Raising a lower bound a few operators at a time: 4 electrons in 5 orbitals of [H₃C···H···AlH₂]⁺ with H1 1.20 Å from C and 1.95 Å from Al, in a state of higher spin

The reacting complex [H₃C···H···AlH₂]⁺, with H1 1.20 Å from C and 1.95 Å from Al, in a straight line. Bond lengths in Å: Al–H8 1.55. We keep 4 electrons in 5 localized RHF/6-31G* orbitals, and freeze the other 20. Filled in the mean field: 1 = σ(H1–C), 2 = σ(Al–H8). Empty: 3 = p(Al), 4 = σ*(Al–H8), 5 = σ*(H1–C).

Let a_p and b_p remove an up and a down electron from orbital p, and E_pq = a_p†a_q + b_p†b_q. Then H = Σ h_pq E_pq + ½ Σ (pq|rs) (E_pq E_rs − δ_qr E_ps) is defined by these rounded integrals, with h_pq = h_qp and (pq|rs) = (qp|rs) = (rs|pq). Any others are set to zero. That can drop small repulsion integrals, apart from their mean field, which we add to h. With that and the rounding, this H is only a model of the active space. Energies are in millihartree.
h11 = −1864, h22 = −1628, h33 = −1161, h44 = −1069, h55 = −1033, h12 = −22, h13 = −48, h14 = −5, h15 = −105, h23 = 43, h24 = 43, h25 = 2, h34 = 137, h35 = 128, h45 = −17
(11|11) = 614, (11|22) = 188, (11|33) = 302, (11|44) = 206, (11|55) = 589, (22|22) = 543, (22|33) = 286, (22|44) = 475, (22|55) = 169, (33|33) = 321, (33|44) = 283, (33|55) = 270, (44|44) = 456, (44|55) = 184, (55|55) = 639
(12|12) = 2, (13|13) = 44, (14|14) = 5, (15|15) = 149, (23|23) = 23, (24|24) = 118, (34|34) = 25, (35|35) = 17, (45|45) = 2
(11|13) = 92, (11|14) = −24, (11|15) = 55, (11|23) = −30, (11|24) = 26, (11|25) = 10, (11|34) = −33, (11|35) = 18, (11|45) = −17, (22|12) = −4, (22|13) = −24, (22|14) = 19, (22|15) = 25, (22|23) = 11, (22|24) = −96, (22|25) = −16, (22|34) = −6, (22|35) = 10, (22|45) = 6, (33|12) = 6, (33|13) = −12, (33|14) = 2, (33|15) = 52, (33|23) = −6, (33|24) = 27, (33|34) = −8, (33|35) = 13, (33|45) = −4, (44|12) = −2, (44|13) = −23, (44|14) = 17, (44|15) = 29, (44|24) = −96, (44|25) = −13, (44|34) = −8, (44|35) = 9, (44|45) = 5, (55|12) = −4, (55|13) = 97, (55|14) = −24, (55|15) = −4, (55|23) = −25, (55|24) = 22, (55|25) = 13, (55|34) = −28, (55|35) = 3, (55|45) = −15
(12|13) = −5, (12|15) = 6, (12|23) = −4, (12|24) = 8, (12|34) = −4, (13|14) = −10, (13|24) = −4, (13|25) = 3, (13|35) = 8, (13|45) = −4, (14|15) = −4, (14|23) = −2, (14|24) = −3, (14|34) = −5, (14|35) = −2, (14|45) = 2, (15|23) = −6, (15|24) = 6, (15|25) = −4, (15|34) = −9, (15|35) = 43, (15|45) = −9, (23|24) = −10, (23|34) = 19, (23|45) = 2, (24|25) = 5, (24|34) = −11, (24|45) = −7, (25|35) = −2, (34|45) = 2, (35|45) = −3

Here we take a higher spin than the mean field has, and keep the same orbitals and geometry.

E₀ is the lowest energy of this finite-basis H for N↑ = 3 up and N↓ = 1 down electrons. Write u_p = a_p†a_p and d_p = b_p†b_p for the occupations. ⟨H⟩ is linear in the moments, the expectation values of normal-ordered products, which make up the reduced density matrices (RDMs). As H is real, we can take the state to be real, so that a product and its adjoint have the same moment. Minimizing ⟨H⟩ over all values of the moments that meet a chosen set of necessary conditions is a semidefinite program, and gives a lower bound (the variational 2-RDM method, or bootstrap).

The N-representability conditions that we impose are:
- Sum rules: ⟨(N↑ − 3)X⟩ = ⟨(N↓ − 1)X⟩ = 0, where X is 1, a_p†a_q or b_p†b_q.
- Box bounds: a product of occupations has a moment between 0 and 1, and any other moment is within ±0.5.
- ⟨A†A⟩ ≥ 0 for each single operator A that is a product of one or two creators or annihilators.
- The square O†O has ⟨O†O⟩ ≥ 0 for every real combination O of the operators in a chosen basis, so that their moment matrix ⟨A†B⟩ is positive semidefinite. It has a block for each way of changing N↑ and N↓: a†a (with b†b and 1), a†b, b†a, aa, ba, bb, a†a†, a†b†, b†b†, a, b, a† and b†. Complete blocks give the P (pair), Q (hole pair) and G (particle–hole) conditions.

This H is small enough to diagonalize, so we do that first. To make a trial state, we take the main kets of the exact lowest state, and optimize and round their amplitudes. This trial state, which we don't normalize, gives an upper bound. In its kets, pq creates the singlet pair a_p†b_q† + a_q†b_p†, pp creates a_p†b_p†, and a lone p creates a_p†.
ψ = 200|11 2 3⟩ − 122|11 2 4⟩ − 69|11 2 5⟩ + 32|11 3 4⟩ − 27|22 1 3⟩ + 18|22 1 5⟩ − 18|55 2 3⟩ + 12|55 2 4⟩ + 11|13 2 5⟩ + 10|11 4 5⟩ + 10|22 1 4⟩ − 10|55 1 2⟩ − 7|14 2 5⟩ + 5|12 3 4⟩ − 4|33 1 2⟩ − 3|55 3 4⟩ − 2|13 4 5⟩ − 2|24 1 3⟩ − 2|24 1 5⟩ + 2|33 1 4⟩ + 2|33 2 4⟩ + 2|44 1 3⟩ − 2|44 1 5⟩ + 2|55 1 4⟩ − |35 2 4⟩
Its energy is U ≈ −4854.000, and its correlation energy, counted from the determinant of its most occupied natural orbitals, is 17.8. The orbitals hold 1.96, 1.00, 0.67, 0.26 and 0.11 electrons. By the gap we mean U minus the lower bound, and by a gain or loss a rise or fall of the lower bound. We also solve with complete blocks beforehand, and use that bound and E₀ to judge our progress and decide when to stop.

We start from 45 operators, and add 18 by a quick search that, after each solve, takes the candidate with the highest estimated gain per operator. That gives this basis:
Complete blocks: aa, ba, bb
Block a†a: a2†a1, a2†a3, a2†a5, a3†a1, a4†a1
Block a†b: a1†b2, a1†b3, a1†b5, a2†b1, a2†b5, a3†b1, a4†b1, a5†b1
Block a†b†: a1†b1†, a1†b3†, a1†b5†, a2†b3†, a3†b1†
The bound is then −4883.04.

At each step we look for single operators or small groups that would rule out the current minimizer, and shortlist them, mainly by cheap estimates that use ψ. We try each candidate by solving again, and keep the one that raises the bound most per operator. Those that we show or work through are picked afterwards: the winner, and a sample that favours large gains and violations. Choices are made before rounding, and ties or very near ties are broken arbitrarily. Gains, losses and computed bounds follow from the rounded gaps, so a very small gain or loss shows as zero. Moments, matrix entries, weights and other diagnostics are each rounded from unrounded values, so they can disagree in the last digits, or show as zero when small. Numbers are computed in floating point unless they are called proved. Proved bounds are rounded outwards, and the windows between them come from the printed numbers, as do percentages. By the minimizer we mean the optimal moments, taken near their analytic centre if they aren't unique.

The dual solution is a certificate: it writes ⟨H⟩ as the bound plus nonnegative terms, such as weighted squares. A term's slack is its value in ψ, so the slacks add up to the gap and show where the bound, or ψ, falls short. In a tight certificate, an operator's square can therefore have a large weight only if the operator nearly annihilates ψ. A certificate's split into squares isn't unique, so squares that we quote in different places can come from different splits. If a square averages to −v at the minimizer, forcing it up to zero should raise the bound by about kv²/2, where k is its stiffness. A new operator often gains more than that, since it allows other squares too. One extra solve gives the stiffness of every square: 1/k = gᵀ(∇²Φ)⁻¹g, where g is the gradient of that average with respect to the independent moments, and Φ = −μ Σ log det is the interior-point solver's barrier, summed over the blocks and scalar inequalities, at the central path's point with μ = gap/200.

Step 1. The gap is 29.04. We try 30 candidates, and show 9.
Terms with most slack, taking at most one from each block: the square of b5a5 − 0.51 b4a1 − 0.49 b5a1 + 0.31 b5a3 + … with weight 149 has 9; the square of a4a3 + 0.96 a5a2 − 0.4 a5a3 − 0.37 a5a4 + … with weight 27 has 5.
The off-diagonal moments that lower the minimizer's energy most, relative to ψ, are ⟨a3†a5⟩ = −0.28 (−0.23 in ψ; coefficient 256 in ⟨H⟩, counting every term with this moment), ⟨d1a1†a3⟩ = −0.06 (0.00 in ψ; coefficient 184 in ⟨H⟩), ⟨u2b2†b4⟩ = 0.04 (0.00 in ψ; coefficient −192 in ⟨H⟩) and ⟨a2†b2†b4a4⟩ = −0.030 (−0.001 in ψ; coefficient 236 in ⟨H⟩).
add | lowest eigenvector of the enlarged matrix | eigenvalue −v | eigenvector's square in ψ | k | kv²/2 | gain
a1†a2, a3†a4, a3†a5 | 0.6 a3†a5 + 0.5 a2†a1 − 0.5 a1†a2 − 0.4 a3†a4 + … | −0.21 | 0.009 | 600 | 13 | 5.09
a1†a4 | 0.7 a1†a4 − 0.6 a2†a5 + 0.4 a2†a3 − 0.08 a3†a1 + … | −0.11 | 0.008 | 320 | 1.9 | 1.95
a1†b1, a3†b2 | 0.7 a1†b1 + 0.6 a3†b2 − 0.3 a3†b1 + 0.2 a4†b1 + … | −0.27 | 0.003 | 130 | 4.7 | 10.28
a5†b4 | 0.7 a2†b1 − 0.6 a5†b4 + 0.2 a2†b5 + 0.2 a1†b5 + … | −0.025 | 0.0011 | 4600 | 1.4 | 2.04
a1†a3†, a2†a4†, a2†a5† | 0.7 a1†a3† + 0.6 a2†a5† − 0.4 a2†a4† | −0.16 | 0.004 | 550 | 7.0 | 4.03
a1†b2† | 0.8 a1†b2† − 0.6 a3†b1† + 0.09 a1†b5† + 0.04 a2†b3† + … | −0.19 | 0.014 | 64 | 1.2 | 2.30
a2†b2† | 0.8 a2†b2† − 0.6 a3†b1† − 0.2 a1†b1† + 0.09 a1†b5† + … | −0.13 | 0.022 | 240 | 2.0 | 2.05
a5†b1† | 0.6 a1†b1† + 0.6 a3†b1† − 0.5 a5†b1† + 0.2 a2†b3† + … | −0.055 | 0.0091 | 1100 | 1.7 | 4.32
a5†b5† | 0.7 a1†b1† − 0.5 a1†b5† + 0.4 a3†b1† + 0.1 a5†b5† + … | −0.016 | 0.0047 | 11000 | 1.4 | 3.27
We keep a1†b1 and a3†b2. The new certificate has a3†b2 in the square of a1†b2 + 0.28 a2†b5 + 0.22 a3†b2 − 0.06 a3†b1 + …, with weight 302, and its cross terms with a3†b2 supply 7.9 of the coefficient 12 of ⟨u3b1†b2⟩ in ⟨H⟩.

Step 2. The gap is 18.76. We try 30 candidates, and show 11.
Terms with most slack: the square of a4a3 + 0.84 a5a2 − 0.4 a5a3 − 0.35 a4a1 + … with weight 39 has 4.1; the square of b5a5 − 0.77 b4a1 + 0.35 b5a3 − 0.33 b5a2 + … with weight 164 has 4.1.
(a) The minimizer has ⟨a1†b2†b1a2⟩ = −0.22 (0.00 in ψ; coefficient 4 in ⟨H⟩), ⟨d1⟩ = 0.86, ⟨d2⟩ = 0.10, ⟨u1d1⟩ = 0.85 and ⟨u2d2⟩ = 0.09. For O = a1†b1 − a2†b2,
⟨O†O⟩ = [⟨d1⟩ − ⟨u1d1⟩] + [⟨d2⟩ − ⟨u2d2⟩] + 2⟨a1†b2†b1a2⟩ = 0.01 + 0.01 − 0.44 = −0.42, against 0.004 in ψ.
Adding a2†b2 would give the enlarged matrix the lowest eigenvalue −0.21, whose eigenvector's square has stiffness 32, which suggests a gain of 0.71. It gains 1.04.
(b) The minimizer has ⟨u1b1†b4⟩ = 0.098 (0.01 in ψ; coefficient −48 in ⟨H⟩), ⟨u1⟩ = 0.978, ⟨d4⟩ = 0.02, ⟨u1d4⟩ = 0.02 and ⟨b1†b4⟩ = 0.026. For O = a1†b1† − a1†b4†,
⟨O†O⟩ = [1 − ⟨u1⟩ − ⟨d1⟩ + ⟨u1d1⟩] + [1 − ⟨u1⟩ − ⟨d4⟩ + ⟨u1d4⟩] − 2[⟨u1b1†b4⟩ − ⟨b1†b4⟩] = 0.012 + 0.022 − 0.144 = −0.110, against 0.019 in ψ.
Adding a1†b4† would give eigenvalue −0.065 and stiffness 640, so we expect 1.4. It gains 2.07.
(c) The minimizer has ⟨a2†b5†b1a4⟩ = −0.049 (0.00 in ψ; coefficient 12 in ⟨H⟩), ⟨d5⟩ = 0.01, ⟨u2d1⟩ = 0.84 and ⟨u4d5⟩ = 0.01. For O = a4†b5 − 0.9 a2†b1,
⟨O†O⟩ = [⟨d5⟩ − ⟨u4d5⟩] + 0.81[⟨d1⟩ − ⟨u2d1⟩] + 1.8⟨a2†b5†b1a4⟩ = 0.000 + 0.016 − 0.088 = −0.072, against 0.017 in ψ.
Adding a4†b5 would give eigenvalue −0.048 and stiffness 2400, so we expect 2.8. It gains 2.80.
Gains from other candidates: a1†a4, u2 and a3†a5 → 4.23; a1†a5 → 2.78; a3†a5 → 2.75; a4†a5 → 3.27; b1†b5 → 0.61; a1†b4 → 2.99; a1†a3†, a1†a4† and a2†a5† → 3.58; a5†b1† → 2.61.
We keep a4†a5, which moves an electron from σ*(H1–C) to σ*(Al–H8).

Step 3. The gap is 15.49. We try 29 candidates, and show 9.
(a) The minimizer has ⟨u1d1⟩ = 0.84 (0.97 in ψ) and ⟨u3d1⟩ = 0.55 (0.65 in ψ). For A = a1†b1†, B = a3†b1† and C = a5†b1†,
⟨A†A⟩ = 1 − ⟨u1⟩ − ⟨d1⟩ + ⟨u1d1⟩ = 0.014
⟨A†B⟩ = −⟨a1†a3⟩ + ⟨d1a1†a3⟩ = −0.020, ⟨B†B⟩ = 1 − ⟨u3⟩ − ⟨d1⟩ + ⟨u3d1⟩ = 0.069
⟨A†C⟩ = −⟨a1†a5⟩ + ⟨d1a1†a5⟩ = 0.021, ⟨B†C⟩ = −⟨a3†a5⟩ + ⟨d1a3†a5⟩ = 0.068, ⟨C†C⟩ = 1 − ⟨u5⟩ − ⟨d1⟩ + ⟨u5d1⟩ = 0.072
So O = A + 0.9B − 0.9C has ⟨O†O⟩ = −0.056, against 0.020 in ψ.
Adding a5†b1† would give eigenvalue −0.035 and stiffness 2600, so we expect 1.6. It gains 3.12.
(b) The minimizer has ⟨d1⟩ = 0.850 (0.97 in ψ), ⟨d3⟩ = 0.011, ⟨u1d1⟩ = 0.844, ⟨u5d3⟩ = 0.005 and ⟨a1†b3†b1a5⟩ = 0.014. For O = a1†b1 + a5†b3,
⟨O†O⟩ = [⟨d1⟩ − ⟨u1d1⟩] + [⟨d3⟩ − ⟨u5d3⟩] − 2⟨a1†b3†b1a5⟩ = 0.0060 + 0.0060 − 0.0280 = −0.0160, against 0.0020 in ψ.
Adding a5†b3 would give eigenvalue −0.013 and stiffness 8000, so we expect 0.68. It gains 1.69.
(c) The minimizer has ⟨a2†b5†b1a4⟩ = −0.047 (0.00 in ψ; coefficient 12 in ⟨H⟩), ⟨d5⟩ = 0.014, ⟨u2d1⟩ = 0.84 and ⟨u4d5⟩ = 0.008. For O = a4†b5 − 0.9 a2†b1,
⟨O†O⟩ = [⟨d5⟩ − ⟨u4d5⟩] + 0.81[⟨d1⟩ − ⟨u2d1⟩] + 1.8⟨a2†b5†b1a4⟩ = 0.006 + 0.008 − 0.085 = −0.071, against 0.017 in ψ.
Adding a4†b5 would give eigenvalue −0.045 and stiffness 2700, so we expect 2.7. It gains 2.78.
Gains from other candidates: a2†a4, a3†a5 and b2†b1 → 3.26; b1†b5 → 0.93; a2†b2 → 1.19; a1†a3†, a2†a5† and a3†a4† → 1.62; a1†b2† and a2†b1† → 0.67; a1†b4† → 2.10.
We keep a5†b1†, which puts a pair into σ(H1–C) and σ*(H1–C). Since a5†b1† puts an electron into the nearly full σ(H1–C), it nearly annihilates ψ, and its square averages to only 0.014 there. The new certificate has a5†b1† in the square of a3†b1† + 0.8 a1†b3† − 0.79 a5†b1† − 0.72 a1†b5† + …, with weight 50, and its cross terms with a5†b1† supply 80 of the coefficient 256 of ⟨a3†a5⟩ in ⟨H⟩.

Step 4. The gap is 12.37. We try 29 candidates, and show 12.
Slack in each block or other part of the certificate, leaving out any that rounds to zero: single operators 0.1, a†a 0.4, a†b 0.4, aa 2.1, ba 7.9, a†b† 1.5.
(a) The minimizer has ⟨u1b1†b4⟩ = 0.10 (0.01 in ψ; coefficient −48 in ⟨H⟩), ⟨d1⟩ = 0.91 (0.97 in ψ), ⟨d4⟩ = 0.01, ⟨u1d1⟩ = 0.90, ⟨u1d4⟩ = 0.01 and ⟨b1†b4⟩ = 0.01. For O = a1†b1 + a1†b4,
⟨O†O⟩ = [⟨d1⟩ − ⟨u1d1⟩] + [⟨d4⟩ − ⟨u1d4⟩] + 2[⟨b1†b4⟩ − ⟨u1b1†b4⟩] = 0.010 + 0.000 − 0.180 = −0.170, against 0.003 in ψ.
Adding a1†b4 would give eigenvalue −0.11 and stiffness 440, so we expect 2.7. It gains 3.15.
(b) The minimizer has ⟨u5⟩ = 0.119 (0.097 in ψ). For A = a1†a5† and B = a3†a5†,
⟨A†A⟩ = 1 − ⟨u1⟩ − ⟨u5⟩ + ⟨u1u5⟩ = 0
⟨A†B⟩ = −⟨a1†a3⟩ + ⟨u5a1†a3⟩ = −0.042, ⟨B†B⟩ = 1 − ⟨u3⟩ − ⟨u5⟩ + ⟨u3u5⟩ = 0.25
So O = A + 0.2B has ⟨O†O⟩ = −0.0068, against 0.0061 in ψ.
Adding a1†a5† and a3†a5† would give eigenvalue −0.0069 and stiffness 16000, so we expect 0.38. They gain 0.67.
(c) The minimizer has ⟨a1†b2†b1a2⟩ = −0.15 (0.00 in ψ; coefficient 4 in ⟨H⟩), ⟨d2⟩ = 0.06 and ⟨u2d2⟩ = 0.05. For O = a1†b1 − a2†b2,
⟨O†O⟩ = [⟨d1⟩ − ⟨u1d1⟩] + [⟨d2⟩ − ⟨u2d2⟩] + 2⟨a1†b2†b1a2⟩ = 0.01 + 0.01 − 0.30 = −0.28, against 0.004 in ψ.
Adding a2†b2 would give eigenvalue −0.15 and stiffness 36, so we expect 0.41. It gains 0.50.
Gains from other candidates: a1†a2 and b1†b2 → 0.33; a2†a4 → 0.49; a4†a3 → 0.41; b1†b5 → 0.81; a2†b3 → 0.47; a3†b3 → 0.83; a1†b2† and a2†b1† → 0.36; a1†b4† → 2.25; a5†b5† → 1.19.
We keep a1†b4, which moves an electron from σ*(Al–H8) to σ(H1–C) and flips its spin. Since a1†b4 puts an electron into the nearly full σ(H1–C), it nearly annihilates ψ, and its square averages to about 0 there. The new certificate has a1†b4 in the square of a1†b4 + 0.21 a1†b3 − 0.13 a1†b5 + 0.06 a1†b1 + …, with weight 484, and its cross terms with a1†b4 supply 201 of the coefficient 274 of ⟨b3†b4⟩ in ⟨H⟩.

Step 5. The gap is 9.22. We try 31 candidates, and show 12.
Terms with most slack: the square of b5a2 − 0.79 b5a3 + 0.74 b4a1 − 0.63 b5a5 + … with weight 63 has 2.5; the square of a3†b1† + 0.92 a1†b3† − 0.86 a5†b1† − 0.81 a1†b5† + … with weight 46 has 1.3.
(a) The minimizer has ⟨a2†b5†b1a4⟩ = −0.045 (0.00 in ψ; coefficient 12 in ⟨H⟩), ⟨d1⟩ = 0.90 (0.97 in ψ), ⟨d5⟩ = 0.012, ⟨u2d1⟩ = 0.89 and ⟨u4d5⟩ = 0.008. For O = a4†b5 − 0.9 a2†b1,
⟨O†O⟩ = [⟨d5⟩ − ⟨u4d5⟩] + 0.81[⟨d1⟩ − ⟨u2d1⟩] + 1.8⟨a2†b5†b1a4⟩ = 0.004 + 0.008 − 0.081 = −0.069, against 0.017 in ψ.
Adding a4†b5 would give eigenvalue −0.044 and stiffness 2000, so we expect 1.9. It gains 2.16.
(b) The minimizer has ⟨a2†b5†b1a3⟩ = 0.062 (0.00 in ψ; coefficient −12 in ⟨H⟩) and ⟨u3d5⟩ = 0.00. For O = a2†b1 + a3†b5,
⟨O†O⟩ = [⟨d1⟩ − ⟨u2d1⟩] + [⟨d5⟩ − ⟨u3d5⟩] − 2⟨a2†b5†b1a3⟩ = 0.010 + 0.012 − 0.124 = −0.102, against 0.023 in ψ.
Adding a3†b5 would give eigenvalue −0.063 and stiffness 600, so we expect 1.2. It gains 1.72.
Gains from other candidates: a1†a3 → 0.43; a1†a5 → 0.17; b1†b5 → 0.80; a2†b2 → 0.62; a2†b3 → 0.35; a4†b3 → 0.36; a5†b3 → 0.65; a5†b4 → 1.24; a1†a5† and a2†a3† → 0.36; a1†b4† → 0.68.
We keep a4†b5, which moves an electron from σ*(H1–C) to σ*(Al–H8) and flips its spin.

Step 6. The gap is 7.06. We try 30 candidates, and show 8.
Slack by part: single operators 0.1, a†a 0.4, a†b 0.3, aa 2.0, ba 3.1, a†b† 1.2.
(a) The minimizer has ⟨a1†b4†b1a3⟩ = 0.045 (0.00 in ψ; coefficient −20 in ⟨H⟩), ⟨d1⟩ = 0.91 (0.97 in ψ), ⟨d4⟩ = 0.01, ⟨u1d1⟩ = 0.90 and ⟨u3d4⟩ = 0.00. For O = a1†b1 + a3†b4,
⟨O†O⟩ = [⟨d1⟩ − ⟨u1d1⟩] + [⟨d4⟩ − ⟨u3d4⟩] − 2⟨a1†b4†b1a3⟩ = 0.010 + 0.010 − 0.090 = −0.070, against 0.0055 in ψ.
Adding a3†b4 would give eigenvalue −0.062 and stiffness 760, so we expect 1.5. It gains 1.55.
(b) The minimizer has ⟨a1†a5†a3a2⟩ = 0.06 (0.00 in ψ; coefficient −6 in ⟨H⟩). For A = a1†a5† and B = a2†a3†,
⟨A†A⟩ = 1 − ⟨u1⟩ − ⟨u5⟩ + ⟨u1u5⟩ = 0
⟨A†B⟩ = ⟨a1†a5†a3a2⟩ = 0.063, ⟨B†B⟩ = 1 − ⟨u2⟩ − ⟨u3⟩ + ⟨u2u3⟩ = 0
So O = A − B has ⟨O†O⟩ = −0.13, against 0.004 in ψ.
Adding a1†a5† and a2†a3† would give eigenvalue −0.063 and stiffness 220, so we expect 0.44. They gain 0.36.
Gains from other candidates: a1†a3 → 0.44; a3†b5 → 0.80; a5†b4 → 1.28; a1†a2† and a1†a5† → 0.41; a1†b4† → 0.74; a5†b5† → 0.56.
We keep a3†b4, which moves an electron from σ*(Al–H8) to p(Al) and flips its spin.

Step 7. The gap is 5.51. We try 30 candidates, and show 12.
Terms with most slack: the square of a3†b1† − 0.88 a5†b1† + 0.84 a1†b3† − 0.47 a1†b5† + … with weight 47 has 1.0; the square of a5a1 + 0.92 a5a3 − 0.46 a5a4 − 0.39 a4a3 + … with weight 68 has 0.8; the square of b4a4 + 0.85 b3a3 − 0.8 b3a4 + 0.78 b4a2 + … with weight 48 has 0.7.
(a) The minimizer has ⟨a1†a5†a3a2⟩ = 0.057 (0.00 in ψ; coefficient −6 in ⟨H⟩), ⟨u3⟩ = 0.66, ⟨u5⟩ = 0.11, ⟨u1u3⟩ = 0.65 and ⟨u2u5⟩ = 0.11. For O = a2†a5 + 0.9 a1†a3,
⟨O†O⟩ = [⟨u5⟩ − ⟨u2u5⟩] + 0.81[⟨u3⟩ − ⟨u1u3⟩] − 1.8⟨a1†a5†a3a2⟩ = 0.000 + 0.008 − 0.103 = −0.095, against 0.010 in ψ.
Adding a1†a3 would give eigenvalue −0.056 and stiffness 220, so we expect 0.34. It gains 0.37.
(b) The minimizer has ⟨d5a2†a3⟩ = 0.0068 (−0.001 in ψ; coefficient −50 in ⟨H⟩), ⟨d5⟩ = 0.0110, ⟨u2d5⟩ = 0.010 and ⟨u3d5⟩ = 0.007. For O = a2†b5 + 0.8 a3†b5,
⟨O†O⟩ = [⟨d5⟩ − ⟨u2d5⟩] + 0.64[⟨d5⟩ − ⟨u3d5⟩] − 1.6⟨d5a2†a3⟩ = 0.0010 + 0.0026 − 0.0109 = −0.0073, against 0.0036 in ψ.
Adding a3†b5 would give eigenvalue −0.010 and stiffness 6400, so we expect 0.32. It gains 0.95.
(c) The minimizer has ⟨u1d1⟩ = 0.934 (0.966 in ψ) and ⟨u3d1⟩ = 0.620 (0.655 in ψ). For A = a1†b1†, B = a3†b1†, C = a5†b1† and D = a5†b5†,
⟨A†A⟩ = 1 − ⟨u1⟩ − ⟨d1⟩ + ⟨u1d1⟩ = 0.0107
⟨A†B⟩ = −⟨a1†a3⟩ + ⟨d1a1†a3⟩ = −0.0028, ⟨B†B⟩ = 1 − ⟨u3⟩ − ⟨d1⟩ + ⟨u3d1⟩ = 0.028
⟨A†C⟩ = −⟨a1†a5⟩ + ⟨d1a1†a5⟩ = 0.0012, ⟨B†C⟩ = −⟨a3†a5⟩ + ⟨d1a3†a5⟩ = 0.0226, ⟨C†C⟩ = 1 − ⟨u5⟩ − ⟨d1⟩ + ⟨u5d1⟩ = 0.029
⟨A†D⟩ = ⟨a1†b1†b5a5⟩ = −0.090, ⟨B†D⟩ = ⟨a3†b1†b5a5⟩ = −0.036, ⟨C†D⟩ = −⟨b1†b5⟩ + ⟨u5b1†b5⟩ = 0.017, ⟨D†D⟩ = 1 − ⟨u5⟩ − ⟨d5⟩ + ⟨u5d5⟩ = 0.89
So O = A + 0.6B − 0.5C + 0.1D has ⟨O†O⟩ = −0.0052, against 0.0026 in ψ.
Adding a5†b5† would give eigenvalue −0.0065 and stiffness 27000, so we expect 0.57. It gains 0.62.
Gains from other candidates: a5†a1 → 0.30; a5†a4 → 0.20; a2†b2 → 0.30; a2†b4 → 0.18; a3†b3 → 0.82; a4†b4 → 0.19; a1†a5† and a2†a3† → 0.30; a4†b1† → 0.17; a5†b3† → 0.29.
We keep a3†b5, which moves an electron from σ*(H1–C) to p(Al) and flips its spin. The new certificate has a3†b5 in the square of a1†b5 + 0.45 a3†b5 + 0.29 a1†b1 − 0.14 a5†b1 + …, with weight 371, and its cross terms with a3†b5 supply 46 of the coefficient 86 of ⟨a3†b1†b5a5⟩ in ⟨H⟩.

Step 8. The gap is 4.56. We try 29 candidates, and show 10.
Off the diagonal, the energy is lowered most by ⟨u3a1†a5⟩ = −0.065 (−0.036 in ψ; coefficient 88 in ⟨H⟩), ⟨b1†b2⟩ = 0.16 (0.13 in ψ; coefficient −44 in ⟨H⟩), ⟨u3b1†b5⟩ = −0.012 (0.003 in ψ; coefficient 104 in ⟨H⟩) and ⟨u5a1†a3⟩ = −0.028 (−0.015 in ψ; coefficient 108 in ⟨H⟩).
add | eigenvector | −v | in ψ | k | kv²/2 | gain
a1†a3 | 0.7 a2†a5 + 0.7 a1†a3 − 0.2 a4†a5 − 0.05 a2†a3 + … | −0.050 | 0.0040 | 210 | 0.26 | 0.31
a5†a1 | 0.6 a2†a1 + 0.4 a3†a1 + 0.4 a2†a5 − 0.2 a5†a1 + … | −0.013 | 0.0038 | 1500 | 0.13 | 0.30
a2†b2 | 0.7 a2†b2 − 0.6 a1†b1 + 0.3 a3†b1 − 0.2 a4†b1 + … | −0.037 | <0.0001 | 37 | 0.03 | 0.17
a3†b3 | 0.7 a3†b3 − 0.7 a1†b1 − 0.2 a3†b1 + 0.1 a5†b1 + … | −0.011 | 0.0003 | 4700 | 0.28 | 0.72
a5†b3 | 0.7 a5†b3 + 0.6 a1†b1 + 0.3 a1†b2 − 0.2 a1†b3 + … | −0.0040 | 0.00018 | 21000 | 0.17 | 0.57
a1†a2†, a1†a5† | 0.7 a1†a5† + 0.7 a1†a2† | −0.047 | 0.0006 | 260 | 0.29 | 0.30
a2†b1† | 0.7 a2†b1† − 0.6 a1†b3† − 0.2 a3†b1† + 0.2 a5†b1† + … | −0.015 | 0.0043 | 220 | 0.02 | 0.05
a3†b5† | 0.6 a3†b1† − 0.5 a5†b1† + 0.4 a1†b3† + 0.06 a3†b5† + … | −0.0011 | 0.0056 | 160000 | 0.10 | 0.12
a4†b2†, a5†b3†, a5†b5† | 0.6 a3†b1† + 0.5 a1†b3† − 0.5 a5†b1† + 0.4 a1†b1† + … | −0.0055 | 0.0034 | 41000 | 0.62 | 0.55
a5†b3†, a5†b5† | 0.6 a3†b1† + 0.5 a1†b3† − 0.5 a5†b1† + 0.4 a1†b1† + … | −0.0047 | 0.0041 | 43000 | 0.47 | 0.46
We keep a3†b3, which flips the spin in p(Al). The operator a3†b3 + 2.1 a3†b4 takes an electron from the combination of orbitals φ3 + 2.1φ4 (where φ_p is orbital p), which holds only 0.000 down electrons. So its square averages to only 0.00010 in ψ, against 0.0020 for a3†b3 alone. The new certificate has a3†b3 in the square of a1†b3 + 0.99 a1†b4 + 0.67 a3†b3 + 0.4 a3†b4 + 0.27 a3†b5 + …, with weight 118, and its cross terms with a3†b3 supply 43 of the coefficient 256 of ⟨b3†b5⟩ in ⟨H⟩.

Step 9. The gap is 3.84. We try 30 candidates, and show 10.
(a) The minimizer has ⟨a1†a5†a4a2⟩ = −0.031 (0.000 in ψ; coefficient 0 in ⟨H⟩), ⟨u4⟩ = 0.274, ⟨u5⟩ = 0.113, ⟨u1u4⟩ = 0.264 and ⟨u2u5⟩ = 0.105. For O = a1†a4 − a2†a5,
⟨O†O⟩ = [⟨u4⟩ − ⟨u1u4⟩] + [⟨u5⟩ − ⟨u2u5⟩] + 2⟨a1†a5†a4a2⟩ = 0.010 + 0.008 − 0.062 = −0.044, against 0.0058 in ψ.
Adding a1†a4 would give eigenvalue −0.026 and stiffness 480, so we expect 0.16. It gains 0.19.
(b) The minimizer has ⟨d2a3†a5⟩ = −0.0261 (−0.008 in ψ; coefficient 20 in ⟨H⟩), ⟨u3d2⟩ = 0.030 (0.012 in ψ), ⟨u5d2⟩ = 0.023 (0.005 in ψ) and ⟨d2⟩ = 0.0491. For O = a3†b2 − 0.9 a5†b2,
⟨O†O⟩ = [⟨d2⟩ − ⟨u3d2⟩] + 0.81[⟨d2⟩ − ⟨u5d2⟩] + 1.8⟨d2a3†a5⟩ = 0.0191 + 0.0211 − 0.0470 = −0.0068, against 0.0035 in ψ.
Adding a5†b2 would give eigenvalue −0.0082 and stiffness 8500, so we expect 0.29. It gains 0.62.
Gains from other candidates: a1†a3 → 0.24; a5†a1 → 0.31; d2 → 0.06; a2†b4 → 0.14; a4†b4 → 0.15; a1†a5† and a3†a4† → 0.52; a1†a5† and a3†a5† → 0.43; a5†b5† → 0.10.
We keep a5†b2, which moves an electron from σ(Al–H8) to σ*(H1–C) and flips its spin. To see why a5†b2 and a5†b1 go together, note that a5†b2|22 1 3⟩ = −a5†b1|11 2 3⟩. These kets have amplitudes −27 and 200 in ψ, so they cancel in a5†b2 − 0.14 a5†b1. Its square averages to 0.00086 in ψ, against 0.013 for a5†b2 alone. The new certificate has a5†b2 in the square of a3†b2 − 0.92 a5†b2 − 0.29 a3†b5 − 0.27 a1†b3 + …, with weight 82.

Step 10. The gap is 3.22. We try 30 candidates, and show 11.
Slack by part: single operators 0.09, a†a 0.27, a†b 0.14, aa 1.77, ba 0.95.
(a) The minimizer has ⟨u1a2†a5⟩ = −0.03 (0.02 in ψ; coefficient 8 in ⟨H⟩). For A = a2†a1, B = a3†a1, C = a4†a1 and D = a5†a1,
⟨A†A⟩ = ⟨u1⟩ − ⟨u1u2⟩ = 0.0159
⟨A†B⟩ = −⟨u1a2†a3⟩ = 0.0570, ⟨B†B⟩ = ⟨u1⟩ − ⟨u1u3⟩ = 0.340
⟨A†C⟩ = −⟨u1a2†a4⟩ = 0.1028, ⟨B†C⟩ = −⟨u1a3†a4⟩ = 0.392, ⟨C†C⟩ = ⟨u1⟩ − ⟨u1u4⟩ = 0.726
⟨A†D⟩ = −⟨u1a2†a5⟩ = 0.025, ⟨B†D⟩ = −⟨u1a3†a5⟩ = 0.236, ⟨C†D⟩ = −⟨u1a4†a5⟩ = −0.144, ⟨D†D⟩ = ⟨u1⟩ − ⟨u1u5⟩ = 0.89
So O = A + 0.5B − 0.5C − 0.23D has ⟨O†O⟩ = −0.011, against 0.0053 in ψ.
Adding a5†a1 would give eigenvalue −0.012 and stiffness 2000, so we expect 0.14. It gains 0.29.
(b) The minimizer has ⟨u4a2†a5⟩ = 0.038 (0.020 in ψ; coefficient −12 in ⟨H⟩) and ⟨u2u5⟩ = 0.102 (0.095 in ψ). For A = a2†a5, B = a2†a3 and C = u4,
⟨A†A⟩ = ⟨u5⟩ − ⟨u2u5⟩ = 0.0040
⟨A†B⟩ = ⟨a3†a5⟩ − ⟨u2a3†a5⟩ = −0.0073, ⟨B†B⟩ = ⟨u3⟩ − ⟨u2u3⟩ = 0.020
⟨A†C⟩ = ⟨u4a2†a5⟩ = 0.0381, ⟨B†C⟩ = ⟨u4a2†a3⟩ = −0.067, ⟨C†C⟩ = ⟨u4⟩ = 0.269
So O = A − 0.4B − 0.2C has ⟨O†O⟩ = −0.0022, against 0.0015 in ψ.
Adding u4 would give eigenvalue −0.0037 and stiffness 8200, so we expect 0.06. It gains 0.17.
Gains from other candidates: u1 → 0.19; a1†a3 → 0.28; a1†a4 → 0.21; a3†a5 → 0.06; a5†a4 → 0.14; a2†b3 → 0.13; a4†b4 → 0.20; a1†a2† and a1†a5† → 0.32; a1†a5† and a2†a3† → 0.22.
We keep a5†a1, which moves an electron from σ(H1–C) to σ*(H1–C). The new certificate has a5†a1 in the square of a2†a1 + 0.88 a2†a5 − 0.32 a4†a5 − 0.09 a5†a1 + …, with weight 44, and its cross terms with a5†a1 supply all of the coefficient 8 of ⟨u1a2†a5⟩ in ⟨H⟩.

Step 11. The gap is 2.930. We try 31 candidates, and show 10.
(a) The minimizer has ⟨d1⟩ = 0.946 (0.969 in ψ) and ⟨u2d2⟩ = 0.040 (0.018 in ψ). For A = a2†b2, B = a3†b1, C = a4†b1 and D = a5†b1,
⟨A†A⟩ = ⟨d2⟩ − ⟨u2d2⟩ = 0.000
⟨A†B⟩ = −⟨a2†b1†b2a3⟩ = 0.012, ⟨B†B⟩ = ⟨d1⟩ − ⟨u3d1⟩ = 0.319
⟨A†C⟩ = −⟨a2†b1†b2a4⟩ = 0.004, ⟨B†C⟩ = −⟨d1a3†a4⟩ = 0.384, ⟨C†C⟩ = ⟨d1⟩ − ⟨u4d1⟩ = 0.684
⟨A†D⟩ = −⟨a2†b1†b2a5⟩ = −0.028, ⟨B†D⟩ = −⟨d1a3†a5⟩ = 0.218, ⟨C†D⟩ = −⟨d1a4†a5⟩ = −0.133, ⟨D†D⟩ = ⟨d1⟩ − ⟨u5d1⟩ = 0.87
So O = A − 0.8B + 0.5C + 0.3D has ⟨O†O⟩ = −0.030, against 0.0009 in ψ.
Adding a2†b2 would give eigenvalue −0.018 and stiffness 110, so we expect 0.018. It gains 0.352.
(b) The minimizer has ⟨u1a2†a5⟩ = −0.002 (0.020 in ψ; coefficient 8 in ⟨H⟩), ⟨a2†a5⟩ = 0.027 (0.020 in ψ; coefficient 4 in ⟨H⟩), ⟨u1⟩ = 0.988, ⟨u2⟩ = 0.981, ⟨u5⟩ = 0.106, ⟨u1u2⟩ = 0.972 and ⟨u1u5⟩ = 0.094. For O = a1†a5† + 0.9 a1†a2†,
⟨O†O⟩ = [1 − ⟨u1⟩ − ⟨u5⟩ + ⟨u1u5⟩] + 0.81[1 − ⟨u1⟩ − ⟨u2⟩ + ⟨u1u2⟩] + 1.8[⟨u1a2†a5⟩ − ⟨a2†a5⟩] = 0.000 + 0.002 − 0.052 = −0.050, against 0.0010 in ψ.
Adding a1†a2† and a1†a5† would give eigenvalue −0.027 and stiffness 460, so we expect 0.17. They gain 0.177.
Gains from other candidates: a1†a2, a3†a4 and a3†a5 → 0.446; a1†a3 → 0.228; a1†a5 → 0.039; u4 → 0.106; a2†b4 → 0.265; a4†b4 → 0.289; a1†a5† and a3†a4† → 0.376; a2†b1† → 0.176.
We keep a2†b2, which flips the spin in σ(Al–H8).

Step 12. The gap is 2.578. We try 31 candidates, and show 10.
Terms with most slack: the square of a5a1 + 0.94 a5a3 − 0.47 a5a4 − 0.29 a4a1 + … with weight 64 has 0.6; the square of b4a4 − 0.78 b3a1 − 0.75 b4a3 − 0.74 b2a3 + … with weight 69 has 0.41; the square of a2†a1 + 0.45 a2†a5 − 0.23 a4†a1 − 0.19 a4†a5 + … with weight 115 has 0.29.
(a) The minimizer has ⟨u2d1⟩ = 0.934 (0.951 in ψ) and ⟨a1†b3†b1a2⟩ = 0.012 (0.000 in ψ; coefficient −10 in ⟨H⟩). For A = a2†b1† and B = a1†b3†,
⟨A†A⟩ = 1 − ⟨u2⟩ − ⟨d1⟩ + ⟨u2d1⟩ = 0.002
⟨A†B⟩ = ⟨a1†b3†b1a2⟩ = 0.0120, ⟨B†B⟩ = 1 − ⟨u1⟩ − ⟨d3⟩ + ⟨u1d3⟩ = 0.011
So O = A − 0.7B has ⟨O†O⟩ = −0.0094, against 0.0065 in ψ.
Adding a2†b1† would give eigenvalue −0.0076 and stiffness 460, so we expect 0.013. It gains 0.025.
(b) The minimizer has ⟨d1⟩ = 0.952 (0.969 in ψ) and ⟨a2†b1†b4a4⟩ = −0.025 (−0.009 in ψ; coefficient −6 in ⟨H⟩). For A = a2†b4, B = a3†b1, C = a4†b1 and D = a5†b1,
⟨A†A⟩ = ⟨d4⟩ − ⟨u2d4⟩ = 0.001
⟨A†B⟩ = −⟨a2†b1†b4a3⟩ = −0.005, ⟨B†B⟩ = ⟨d1⟩ − ⟨u3d1⟩ = 0.322
⟨A†C⟩ = −⟨a2†b1†b4a4⟩ = 0.025, ⟨B†C⟩ = −⟨d1a3†a4⟩ = 0.388, ⟨C†C⟩ = ⟨d1⟩ − ⟨u4d1⟩ = 0.69
⟨A†D⟩ = −⟨a2†b1†b4a5⟩ = 0.004, ⟨B†D⟩ = −⟨d1a3†a5⟩ = 0.219, ⟨C†D⟩ = −⟨d1a4†a5⟩ = −0.134, ⟨D†D⟩ = ⟨d1⟩ − ⟨u5d1⟩ = 0.87
So O = A + 0.8B − 0.5C − 0.3D has ⟨O†O⟩ = −0.033, against 0.0007 in ψ.
Adding a2†b4 would give eigenvalue −0.022 and stiffness 430, so we expect 0.10. It gains 0.177.
(c) The minimizer has ⟨a1†a5†a3a2⟩ = 0.039 (0.00 in ψ; coefficient −6 in ⟨H⟩), ⟨u3⟩ = 0.66, ⟨u5⟩ = 0.103, ⟨u1u3⟩ = 0.65 and ⟨u2u5⟩ = 0.099. For O = a2†a5 + 0.9 a1†a3,
⟨O†O⟩ = [⟨u5⟩ − ⟨u2u5⟩] + 0.81[⟨u3⟩ − ⟨u1u3⟩] − 1.8⟨a1†a5†a3a2⟩ = 0.004 + 0.008 − 0.070 = −0.058, against 0.010 in ψ.
Adding a1†a3 would give eigenvalue −0.039 and stiffness 200, so we expect 0.15. It gains 0.211.
Gains from other candidates: a1†a2 → 0.099; a1†a2, a3†a4 and a3†a5 → 0.214; a1†a2 and u4 → 0.145; a2†a4 → 0.098; u4 → 0.042; a4†b4 → 0.171; a1†a5† and a3†a4† → 0.337.
We keep a1†a3, which moves an electron from p(Al) to σ(H1–C). The new certificate has a1†a3 in the square of a2†a1 + 0.31 a2†a5 − 0.28 a4†a1 + 0.2 a1†a3 − 0.17 a2†a3 + …, with weight 59, and its cross terms with a1†a3 supply 4.0 of the coefficient 12 of ⟨u3a1†a2⟩ in ⟨H⟩.

In tables, O combines the new operators, and perhaps some already in the basis, so that its square has a negative average at the minimizer.

Steps 13 to 23, showing only what we keep:
step | gap | add | O | ⟨O†O⟩ | in ψ | gain
13 | 2.367 | a2†b4 | a2†b4 + 0.8 a3†b1 − 0.5 a4†b1 − 0.3 a5†b1 | −0.037 | 0.0007 | 0.185
14 | 2.182 | a4†b3 | a3†b1 + a4†b3 − 0.6 a4†b1 − 0.36 a5†b1 | −0.0027 | 0.0014 | 0.125
15 | 2.057 | a2†a4, a3†a5 | a2†a1 − 0.7 a2†a4 + 0.4 a3†a5 − 0.1 a4†a1 | −0.011 | 0.0046 | 0.231
16 | 1.826 | a1†a5†, a3†a5† | a1†a5† + 0.1 a3†a5† | −0.0020 | 0.00092 | 0.222
17 | 1.604 | a4†a3 | a2†a1 + 0.9 a2†a3 − 0.5 a4†a5 − 0.3 a4†a3 − 0.2 a4†a1 | −0.0062 | 0.0034 | 0.177
18 | 1.427 | u1 | a2†a5 + 0.4 a3†a5 + 0.16 a4†a3 + 0.14 u1 | −0.0026 | 0.0045 | 0.137
19 | 1.290 | a1†a4† | a1†a5† − 0.7 a1†a4† | −0.0034 | 0.0023 | 0.091
20 | 1.199 | a1†a3† | a1†a4† − 0.9 a1†a3† + 0.2 a3†a5† | −0.0036 | 0.0071 | 0.143
21 | 1.056 | a4†a5† | a3†a5† − 0.65 a4†a5† − 0.4 a1†a4† | −0.0017 | 0.0021 | 0.072
22 | 0.984 | a2†b3 | a2†b3 + 0.9 a1†b1 − 0.06 a5†b1 | −0.0069 | 0.00076 | 0.067
23 | 0.917 | a2†a4† | a2†a4† − 0.9 a1†a3† | −0.017 | 0.0025 | 0.060

With 26 operators added, the bound is −4854.857 and the gap is 0.857. We stop here to keep the program small.

To judge what completing one block would gain, we can add up kv²/2 over the negative eigenvectors that it would have at the last minimizer:
block | lowest eigenvalue | Σ kv²/2 | gain
a†a | −0.0080 | 0.42 | 0.589
a†b | −0.00067 | 0.022 | 0.045
b†a | 0.0001 | 0 | 0.000
a†a† | −0.0053 | 0.074 | 0.170
a†b† | −0.00014 | 0.003 | 0.005
b†b† | 0.0041 | 0 | 0.000
Completing every block, which gives all of P, Q and G, would leave a gap of 0.246. Adding the T1 and T2 conditions as well, ⟨O†O + OO†⟩ ≥ 0 for every cubic O, would leave 0.245.

The sum-of-squares certificate for the conditions that we chose, rounded to rational numbers and verified in exact arithmetic, proves E₀ ≥ −4854.857. These are some of its main squares:
weight | operator | slack
836 | a1†b5 + 0.19 a1†b3 + 0.17 a3†b5 − 0.11 a5†b1 + … | 0.004
668 | b5a5 + 0.2 b5a3 − 0.11 b5a4 + 0.09 b1a1 + … | 0.02
522 | b1a5 + 0.25 b1a3 + 0.19 b3a5 − 0.13 b1a4 + … | 0.05
432 | a2†b1 − 0.2 a4†b1 + 0.07 a3†b1 + 0.05 a1†b1 + … | 0.01
49 | a3†a5† − 0.64 a4†a5† − 0.28 a1†a4† | 0.08
42 | a4a1 + 0.85 a3a1 + 0.75 a5a1 + 0.49 a5a3 + … | 0.03
Note that a1†b5|55 2 3⟩ = −a5†b1|11 2 3⟩. These kets have amplitudes −18 and 200 in ψ, so they cancel in a1†b5 − 0.09 a5†b1. Its square averages to 0.000036 in ψ, against 0.0076 for a1†b5 alone.

With the trial state, we have proved −4854.857 ≤ E₀ ≤ −4853.999, a window of 0.858, or 4.8% of ψ's correlation energy. Our earlier diagonalization gave E₀ ≈ −4854.244, so the lower bound is off by 0.613 and the upper by 0.245.